Closed-walk bounds for the Kitaev model on a bond-depleted honeycomb lattice, K = (1, 3, 3, 3)

Spins 1/2, with their three Pauli matrices Γ, sit on an infinite honeycomb lattice with 2/9 of its bonds removed. Its 2D cell has six sites (A1, A2, B1, B2, C1, C2), and A2(−1,0) is A2 shifted by (−1,0) cells. Each cell's seven bonds form four symmetry classes:
class 1, K₁ = 1: B1–C2, B2–C1 (making dimers)
class 2, K₂ = 3: A1–A2, A1–A2(−1,0) (making chains)
class 3, K₃ = 3: A1–C2, A2–C1(0,1) (making dimers)
class 4, K₄ = 3: B1–B2 (making dimers)
A site uses a different Γ for each of its bonds in H = Σ K ΓᵢΓⱼ. Bound the ground-state energy per site, e, without assuming a flux sector.

Bounds are rounded outwards (lower ones down, upper ones up). Gaps come from the printed bounds.

Kitaev's mapping turns H into free Majorana fermions with conserved bond signs uᵢⱼ = −uⱼᵢ = ±1. For the best signs, e = −⟨|ε|⟩/2, averaged over the eigenvalues ε of Mᵢⱼ = iKuᵢⱼ. Row sums show |ε| ≤ 9. The moments μₙ = ⟨εⁿ⟩ count closed walks, and odd loops cancel against their reverses. Let w₁, w₂ be the mean product of iu around these loops, from −1 (π flux) to 1:
w₁: A1–A2–A1(1,0)–C2(1,0)–B1(1,0)–B2(1,0)–C1(1,0)–A2(1,−1)–A1(1,−1)–A2(0,−1)–C1–B2–B1–C2, one 14-site loop a cell
w₂: A1–A2–A1(1,0)–A2(1,0)–A1(2,0)–C2(2,0)–B1(2,0)–B2(2,0)–C1(2,0)–A2(2,−1)–A1(2,−1)–A2(1,−1)–A1(1,−1)–A2(0,−1)–C1–B2–B1–C2, one 18-site loop a cell
With ΣK² = 27 at A1, 10 at B1 and 10 at C1,
  μ₂ = 47/3
  μ₄ = 1451/3
  μ₆ = 58700/3
  μ₈ = 2637011/3
  μ₁₀ = 123982562/3
  μ₁₂ = 5970978452/3
  μ₁₄ = 291926928557/3 + 275562w₁
  μ₁₆ = 14424322217987/3 + 46609344w₁
  μ₁₈ = 718397282793593/3 + 4888548612w₁ + 28697814w₂

Cauchy–Schwarz gives e ≥ −√μ₂/2 ≥ −1.9791. An even polynomial that touches t = |ε| from above at 3 and 7 uses more:
  53361 + 9223t² − 137t⁴ + t⁶ − 42000t = (t − 3)²(t − 7)²(121 + 20t + t²) ≥ 0.
Averaging gives 42000⟨|ε|⟩ ≤ 151159 for any flux. So e ≥ −151159/84000 > −1.7996.

For a trial sector, take u = 1 along each bond as listed, but −1 on A1–A2, repeated in every cell. Then w₁ = 1 and w₂ = 1, and this sector has μ₄ = 1451/3 and μ₆ = 58700/3. Hölder's inequality gives e ≤ −√(μ₂³/μ₄)/2 ≤ −1.4098, and polynomials under |ε| of degree 8, 12, 16, 20 and 60 give −1.6454, −1.6938, −1.7173, −1.7339 and −1.7486. An uncertified band sum is −1.7487.

Any even polynomial above |ε| on [0, 9] bounds e from below once every loop is given its worst flux. A linear program picks one of each degree, and Sturm's theorem checks it. The last two columns describe the uncertified optimum.
degree | loop types | e ≥ | relative gap to −1.7486 | touches at t | w₁, w₂
2 | 0 | −1.9791 | 13% | 4.0 | –
4 | 0 | −1.8798 | 7.5% | 3.5, 9.0 | –
6 | 0 | −1.7939 | 2.6% | 2.7, 6.6 | –
8 | 0 | −1.7849 | 2.1% | 2.5, 6.3, 9.0 | –
10 | 0 | −1.7651 | 0.94% | 2.1, 4.5, 7.0 | –
12 | 0 | −1.7617 | 0.75% | 2.0, 4.3, 6.9, 9.0 | –
14 | 1 | −1.7538 | 0.30% | 1.6, 3.6, 5.9, 7.1 | 1
16 | 1 | −1.7527 | 0.23% | 1.6, 3.5, 5.8, 7.1, 9.0 | 1
18 | 2 | −1.7507 | 0.12% | 1.4, 3.3, 5.0, 6.4, 7.2 | 1, 1
20 | 2 | −1.7505 | 0.11% | 1.4, 3.2, 4.8, 6.3, 7.2, 9.0 | 1, 1

The best lower bound is the table's entry for degree 20, from a separate polynomial that isn't printed. So −1.7505 ≤ e ≤ −1.7486. The 0.0019 between the bounds is too wide for this energy argument to fix the sign of w₁ or w₂.